Weighted clusters for the SU(6) Heisenberg model on the Lieb lattice

SU(6) spins, each with six colours, sit on the infinite Lieb lattice (a square lattice with an extra site on every bond). Its 2D cell has three sites (A, B1, B2), and B1(0,1) is B1 shifted by (0,1) cells. Each cell's four bonds are equivalent, with J = 1: A–B1, A–B1(0,1), A–B2, A–B2(1,0).
H = Σ J Pᵢⱼ counts each bond once. Pᵢⱼ swaps two sites' colours. Bound the ground-state energy per site, e.

Bounds are rounded outwards (lower ones down, upper ones up), and a tiny safety margin can shift even round values. Gaps and percentages come from the printed numbers.

Let p be the mean of ⟨P⟩ over the bonds. Then e = (4/3)p. The contents of Young diagrams with at most six rows show p ≥ −1 on a bond. Multiplying by 4/3 gives e ≥ −1.3334.

Any state bounds e from above. These repeat a unit along the given cell vectors, perhaps with commuting or disjoint gates on top, so that interval arithmetic can evaluate them on the infinite lattice.
optimized unit | repeated by | e ≤
three unentangled spins | (1,0) (0,1) | 10⁻⁶
two 6-site clusters | (2,0) (0,2) | −0.7575
two 6-site clusters joined by four 2-site gates | (2,0) (0,2) | −0.8300

For Anderson's cluster bound, spread one cell's total coupling, 4 for p, over the matching terms in a cluster, to make an operator W. Averaged over its symmetry copies, ⟨W⟩ = 3e in the ground state, so e ≥ λ/3 for its lowest eigenvalue λ. The weights can be tuned, and other terms added with weights that cancel over equivalent places, since neither changes that average. These are four of 22 clusters tried with tuned weights, each the best trade-off of bound and simplicity in its size range, except III, picked as a weaker contrast:
I, B1 with its two neighbours: B1, A, A(0,−1)
II, A with its four neighbours and two further sites: A, B1, B1(0,1), B2, B2(1,0), A(1,0), A(−1,0)
III, B1 with its two neighbours and four further sites: B1, A, A(0,−1), B1(0,1), B1(0,−1), A(0,1), A(0,−2)
IV, A with its four neighbours and four further sites: A, B1, B2, B1(0,1), B2(1,0), A(1,0), A(−1,0), A(0,1), A(0,−1)

The table has certified lower bounds on e, with the number of free weights in brackets. The gap is from a row's best bound to the best trial state's energy, relative to 1.0522, that state's depth below the infinite-temperature energy 2/9.
cluster | sites | bonds | equal weights | tuned weights | added pair terms | added three-site terms | gap | seconds
I | 3 | 2 | −1.3334 | none free | none free | not run | 48% | <0.1
II | 7 | 6 | −1.2485 | −1.2223 (2) | −1.2223 (3) | −1.2223 (5) | 37% | 0.4
III | 7 | 6 | −1.2894 | −1.2858 (2) | −1.2858 (4) | −1.2858 (8) | 43% | 0.4
IV | 9 | 8 | −1.1424 | −1.1334 (1) | none free | not run | 29% | 0.6
On IV, tuned weights close 2.9% of the gap from −1.1424 and added pair terms none.

Number the sites of IV from 1 to 9. Each row's terms share its weight evenly.
for | terms | equal weight | mean in a ground state of that W | tuned weight
p | 1–2, 1–3, 1–4, 1–5 | 2 | −0.793 | 2.4
p | 2–9, 3–7, 4–8, 5–6 | 2 | −0.921 | 1.6
Equal weights let p be −0.921 on 2–9 but −0.793 on the equivalent 1–2. Tuning gives these two terms the weights 0.40 and 0.60, and both means become −0.850 in a mixture of the tuned W's lowest states. For the Young diagrams [4,1,1,1,1,1], [3,2,1,1,1,1], [2,2,2,1,1,1], [2,2,2,2,1], [3,3,1,1,1], W's lowest levels are −3.4000, −3.3635, −3.3430, −3.1044, −3.0938, and no other sector goes below the least of them. With these rounded weights, interval Cholesky factorization proves W ≥ −3.4001, so e ≥ −1.1334.

So −1.1334 ≤ e ≤ −0.8300, which is 0.8300 to 1.1334 below the unentangled state's 0.